When does the finite-range well r²(1 − r)³ first bind in two dimensions, |m| = 1? Pointwise and averaged bounds

Take H = −∇² − g v(r) (ħ = 1, mass ½) in the continuum in two dimensions, with v(r) = r²(1 − r)³ for r < 1 and v = 0 beyond. Bound states with |m| = 1 appear at g = g₁, g₂, …. Write the radial function at zero energy as r f, and bound g₁ by iterating from f₀ = 1. Compare the start 1 − 2r/3, and the case of |m| = 2.

Bounds are rounded outwards (lower ones down, upper ones up), and Temple's parameter ρ is rounded down. Errors and gaps come from the printed numbers.

Let h = Gf be the bounded solution of −h″ − 3h′/r = v f on r ≤ 1 with h′(1) = −2h(1), which joins on to the radial function 1/r outside. G has a positive kernel and eigenvalues 1/gⱼ, so g₁ lies between the extremes of f/Gf for any positive f (Collatz–Wielandt). Put fₙ₊₁ = Gfₙ.

v f₀ = r² − 3r³ + 3r⁴ − r⁵
f₁ = 1/280 − r⁴/24 + 3r⁵/35 − r⁶/16 + r⁷/63
f₀/f₁ has its minimum 1/(1/280) = 280 at r = 0, and has its maximum 1/(1/1008) = 1008 at r = 1.
v f₁ = r²/280 − 3r³/280 + 3r⁴/280 − r⁵/280 − r⁶/24 + 59r⁷/280 − 249r⁸/560 + 2531r⁹/5040 − 77r¹⁰/240 + 37r¹¹/336 − r¹²/63
f₂ = 61/6306300 − r⁴/6720 + 3r⁵/9800 − r⁶/4480 + r⁷/17640 + r⁸/1920 − 59r⁹/27720 + 83r¹⁰/22400 − 2531r¹¹/720720 + 11r¹²/5760 − 37r¹³/65520 + r¹⁴/14112
f₁/f₂ has its minimum (1/280)/(61/6306300) = 45045/122 ≈ 369.22 at r = 0, and has its maximum (1/1008)/(47/20180160) = 20020/47 ≈ 425.96 at r = 1. Then f₃ and f₄ are found in the same way, but not written out.

G is symmetric, so aᵢ₊ⱼ = ∫₀¹ r³ v fᵢ fⱼ dr depends only on i + j, and each aₖ/aₖ₊₁ is a Rayleigh quotient above g₁.
a₀ = 1/6 − 3/7 + 3/8 − 1/9 = 1/504 ≈ 0.001984127
a₁ = 47/10090080 ≈ 4.658040×10⁻⁶, a₀/a₁ = 20020/47 ≈ 425.9574
a₂ ≈ 1.1598506×10⁻⁸, a₁/a₂ ≈ 401.6069
a₃ ≈ 2.9127650×10⁻¹¹, a₂/a₃ ≈ 398.1957
a₄ ≈ 7.3254419×10⁻¹⁴, a₃/a₄ ≈ 397.6231

Temple's inequality needs a number ρ ≤ g₂. Here Tr G = ∫₀¹ r v dr/2 = 1/280 ≈ 0.0035714, so g₁ ≤ a₁/a₂ ≤ 401.7 gives g₂ ≥ 1/(1/280 − 1/401.7) ≥ 924. With ρ = 924, g₁ ≥ (ρaₖ₊₁ − aₖ)/(ρaₖ₊₂ − aₖ₊₁) if the numerator is positive, and k = 0 gives about 0.00231990/(6.05898×10⁻⁶). The row for fₙ gives the extremes of fₙ₋₁/fₙ, and then Temple's lower and Rayleigh's upper bound from the unrounded moments up to a₂ₙ, each pair with its relative gap.

iterate | least ratio | greatest | gap/g₁ | Temple | Rayleigh | gap/g₁
f₁ | 280 | 1008 | 183% | 382 | 401.7 | 5.0%
f₂ | 369 | 426 | 14% | 397.19 | 397.63 | 0.11%
f₃ | 391.5 | 401.7 | 2.6% | 397.4895 | 397.5034 | 0.0035%
f₄ | 396.3 | 398.20 | 0.48% | 397.49899 | 397.49946 | 0.00012%

A validated node count gives 397.499320 < g₁ < 397.499321, and g₂ ≈ 2178. Measured from the middle of that interval, the last step divided the least ratio's error by 5.0 and Rayleigh's by 29. Knowing g₂ ≥ 2177 would raise Temple's bound at f₂ to 397.4951, and cut its error from 0.078% to 0.0011%.

Starting instead from f₀ = 1 − 2r/3:
v f₀ = r² − 11r³/3 + 5r⁴ − 3r⁵ + 2r⁶/3
f₁ = 1/420 − r⁴/24 + 11r⁵/105 − 5r⁶/48 + r⁷/21 − r⁸/120
f₀/f₁ has an interior minimum just above 357 at r ≈ 0.33, and has its maximum (1/3)/(1/1680) = 560 at r = 1.
v f₁ = r²/420 − r³/140 + r⁴/140 − r⁵/420 − r⁶/24 + 193r⁷/840 − 913r⁸/1680 + 401r⁹/560 − 191r¹⁰/336 + 457r¹¹/1680 − 61r¹²/840 + r¹³/120
f₂ = 1861/302702400 − r⁴/10080 + r⁵/4900 − r⁶/6720 + r⁷/26460 + r⁸/1920 − 193r⁹/83160 + 913r¹⁰/201600 − 401r¹¹/80080 + 191r¹²/56448 − 457r¹³/327600 + 61r¹⁴/188160 − r¹⁵/30600
f₁/f₂ has an interior minimum just above 387 at r ≈ 0.14, and has its maximum (1/1680)/(29921/20583763200) = 12252240/29921 ≈ 409.49 at r = 1.
a₀ = 1/6 − 13/21 + 67/72 − 19/27 + 4/15 − 4/99 = 61/83160 ≈ 0.0007335257
a₁ = 2557/1403438400 ≈ 1.821954×10⁻⁶, a₀/a₁ = 11324040/28127 ≈ 402.6039
a₂ ≈ 4.574971×10⁻⁹, a₁/a₂ ≈ 398.2438
So a₁/a₂ gives g₁ ≤ 398.25, an error of 0.19% instead of 1.1%, and f₁/f₂ lies between 387 and 410, a gap of 5.8% instead of 14%.

For |m| = 2, the radial function is r²f, −h″ − 5h′/r = v f with h′(1) = −4h(1), and aᵢ₊ⱼ = ∫₀¹ r⁵ v fᵢ fⱼ dr. From f₀ = 1:
v f₀ = r² − 3r³ + 3r⁴ − r⁵
f₁ = 1/560 − r⁴/32 + r⁵/15 − r⁶/20 + r⁷/77
f₀/f₁ has its minimum 1/(1/560) = 560 at r = 0, and has its maximum 1/(1/5280) = 5280 at r = 1. Then f₂ is found in the same way, but not written out.
a₀ = 1/8 − 1/3 + 3/10 − 1/11 = 1/1320 ≈ 0.0007575758
a₁ = 73/122522400 ≈ 5.958094×10⁻⁷, a₀/a₁ = 92820/73 ≈ 1271.507
a₂ ≈ 5.504752×10⁻¹⁰, a₁/a₂ ≈ 1082.355
a₃ ≈ 5.275778×10⁻¹³, a₂/a₃ ≈ 1043.401
a₄ ≈ 5.106895×10⁻¹⁶, a₃/a₄ ≈ 1033.070
Tr G² = 4061/3805401600 ≈ 1.0672×10⁻⁶ and g₁ ≤ a₁/a₂ ≤ 1083 allow ρ = 2158. Temple's quotient at f₂ is about (5.88038×10⁻¹⁰)/(5.74490×10⁻¹³), so the moments give 1023.5 ≤ g₁ ≤ 1033.1, while f₁/f₂ lies between 839 and 1272. These gaps are 0.93% and 42% of the node count's g₁ ≈ 1029.